Delsarte–Yudin and Cohn–Woo three-point bounds for 36 axes on ℝP⁴ with the softened repulsion 1/(r² + 0.2)²

N = 36 undirected axes in ℝ⁵ act as classical particles. Two at an angle θ have the distance r = sin θ. The energy E sums 1/(r² + 0.2)² over all 630 pairs, and E₀ is its minimum.

Bounds are rounded outwards (lower ones down, upper ones up). The percentages that pairs and triples leave or close come from the printed bounds.

With t = cos²θ, a pair has f(t) = 1/(1.2 − t)². The zonal polynomials of ℝP⁴ are P₁ = (5t − 1)/4, P₂ = (21t² − 14t + 1)/8, P₃ = (429t³ − 495t² + 135t − 5)/64, P₄ = (2431t⁴ − 4004t³ + 2002t² − 308t + 7)/128, … By the addition theorem, each structure factor S_k = 1 + (1/18) Σ_pairs P_k(t) is a sum of squares. For h = Σ c_k P_k,
E = 648 c₀ − 18 h(1) + Σ_pairs (f − h) + 18 Σ_(k≥1) c_k S_k,
so E₀ ≥ 648 c₀ − 18 h(1) if h ≤ f and c₁, c₂, … ≥ 0.

Where should h touch f? The uniform moments are ⟨t^j⟩ = 1/5, 3/35, 1/21, 1/33, … If S₁ to S_m vanished, a particle's 35 partners would have Σ t^j = 36⟨t^j⟩ − 1 = 31/5, 73/35, 5/7, 1/11, … up to j = m. Rule m, the Gauss or Radau quadrature for these sums, puts w partners at each root t of a polynomial. As f's derivatives are nonnegative, its Hermite interpolant there is an h ≤ f. Each has c_k ≥ 0, and proves E₀ ≥ 18 Σ w f. The last column is the rule's own 1 + Σ w P_(m+1)(t), which no real configuration can make negative. All entries are calculated from the unrounded t and w.
m | polynomial | t (w) | f(t) | lower bound | S_(m+1)
1 | 175t − 31 | 0.177 (35) | 0.9558 | 602.1 | −2.6
2 | t(217t − 73) | 0 (16.57), 0.336 (18.43) | 0.6944, 1.341 | 651.94 | −0.085
3 | 441t² − 154t + 1 | 0.007 (17.24), 0.343 (17.76) | 0.7022, 1.360 | 652.79 | 2.9
At m = 4, the rule has a root outside (0, 1). Rule 3 has S₅ = −0.056, S₆ = 0.83, S₇ = 1.5, S₈ = 1.0, S₉ = 0.59. Imposing S_k ≥ 0 up to k = 16 gives 652.94.

For an explicit h of degree 3, round the nodes to 0.01, 0.01, 0.34, 0.34 (doubled where h is tangent). Calculated unrounded and shown to 5 decimals, f's divided differences are
order 0: 0.70616, 0.70616, 1.35208, 1.35208
order 1: 1.18683, 1.95733, 3.14438
order 2: 2.33483, 3.59713
order 3: 3.82514
h = 0.70616 + 1.18683(t − 0.01) + 2.33483(t − 0.01)² + 3.82514(t − 0.01)²(t − 0.34)
= 0.6944 + 1.16653t + 0.95778t² + 3.82514t³
= 1.19195 + 2.835 P₁ + 2.04625 P₂ + 0.57065 P₃.
Here f − h = (t − 0.01)²(t − 0.34)² f⁽⁴⁾(ξ)/24 ≥ 0, h(1) = 6.64385 and E₀ ≥ 652.7.

Could real particles follow rule 3? Call its shells A, B. The polynomials ℓ_a = Σ ℓ_ak P_k that are 1 on shell a and 0 on the others are 0.4244 − 2.3812 P₁, 0.5756 + 2.3812 P₁. Sums of their products would be uniform averages, so a pair in shell c, at t, would carry 36 Σ ℓ_ak ℓ_bk P_k(t)/n_k − ℓ_a(1)δ_bc − ℓ_b(1)δ_ac triangles with the other sides a and b, where n_k = 1, 14 counts harmonics. The table uses the unrounded t and ℓ.
ab on c | Gram determinant (best signs) | count
AA on A | 0.981 | 6.874
AB on A | 0.652 | 9.362
BB on A | 0.364 | 8.403
AA on B | 0.652 | 9.083
AB on B | 0.364 | 8.152
BB on B | 0.373 | 8.612
The counts aren't all integers.

For three distinct particles x, y, z let u = x·y, v = x·z, p = y·z − uv and q = (1 − u²)(1 − v²). The zonal polynomials of the azimuths about x become Q₀ = 1, Q₁ = p, Q₂ = (4p² − q)/3, Q₃ = 2p³ − pq, Q₄ = (16p⁴ − 12p²q + q²)/5, Q₅ = (16p⁵ − 16p³q + 3pq²)/3, … Averaged over triples, for i, j of the parity of k, M_k[i, j] = 34⟨u^i v^j Q_k⟩ + ⟨u^(i+j) (1 − u²)^k⟩ is positive semidefinite, by the same addition theorem, and the Gram determinant requires q ≥ p². A semidefinite program adds this up to total degree D, and interval arithmetic verifies its bound.
D | moments | nearest shells t (w) with w > 0.06, uncertified | lower bound | seconds
12 | 33 | 0 (4.9), 0.01 (12.5), 0.34 (17.6) | 652.97 | 0.4
16 | 63 | 0.0001 (9), 0.03 (8.5), 0.19 (1.1), 0.35 (16.3) | 654.00 | 0.6
20 | 107 | 0.0004 (10.5), 0.03 (6.1), 0.09 (1.9), 0.34 (10.5), 0.37 (6) | 654.28 | 4.0
24 | 168 | 0.01 (14.8), 0.08 (4), 0.36 (16.2) | 654.37 | 31

The best of 1000 numerical descents has, numerically, 6 kinds of site (12 + 12 + 4 + 3 + 3 + 2), with t from 0 to 0.456. Its verified energy gives 654.37 ≤ E₀ ≤ 656.39. Random positions average 827.6, so the correlation energy (the amount that the upper bound saves) is 171.2. Pairs alone leave 2.0% of the correlation energy. Triples close 0.9% of that at D = 12, 30.7% at D = 16, 38.8% at D = 20 and 41.4% at D = 24, leaving 1.2%.

At D = 16 the gain over pairs (uncertified) falls to 73% without q ≥ p², 53% without M₁, 82% without M₂, 82% without M₃ and 38% without M₄. It stays above 95% without any one of M₀ and M₅. These tests don't cover the other constraints. At D = 24, S₁ to S₇ are 0, 0, 0.14, 2.6, 0.30, 0.68, 1.4 in the relaxed optimum (where 0 means under 10⁻⁴) and 0.00054, 0.019, 0.20, 2.5, 0.25, 0.96, 1.1 in the trial. On the trial, the certificate's slack comes from penalized triangles (32%), M₄ (20%), M₂ (13%), M₃ (11%), M₆ (9%) and smaller terms (15%).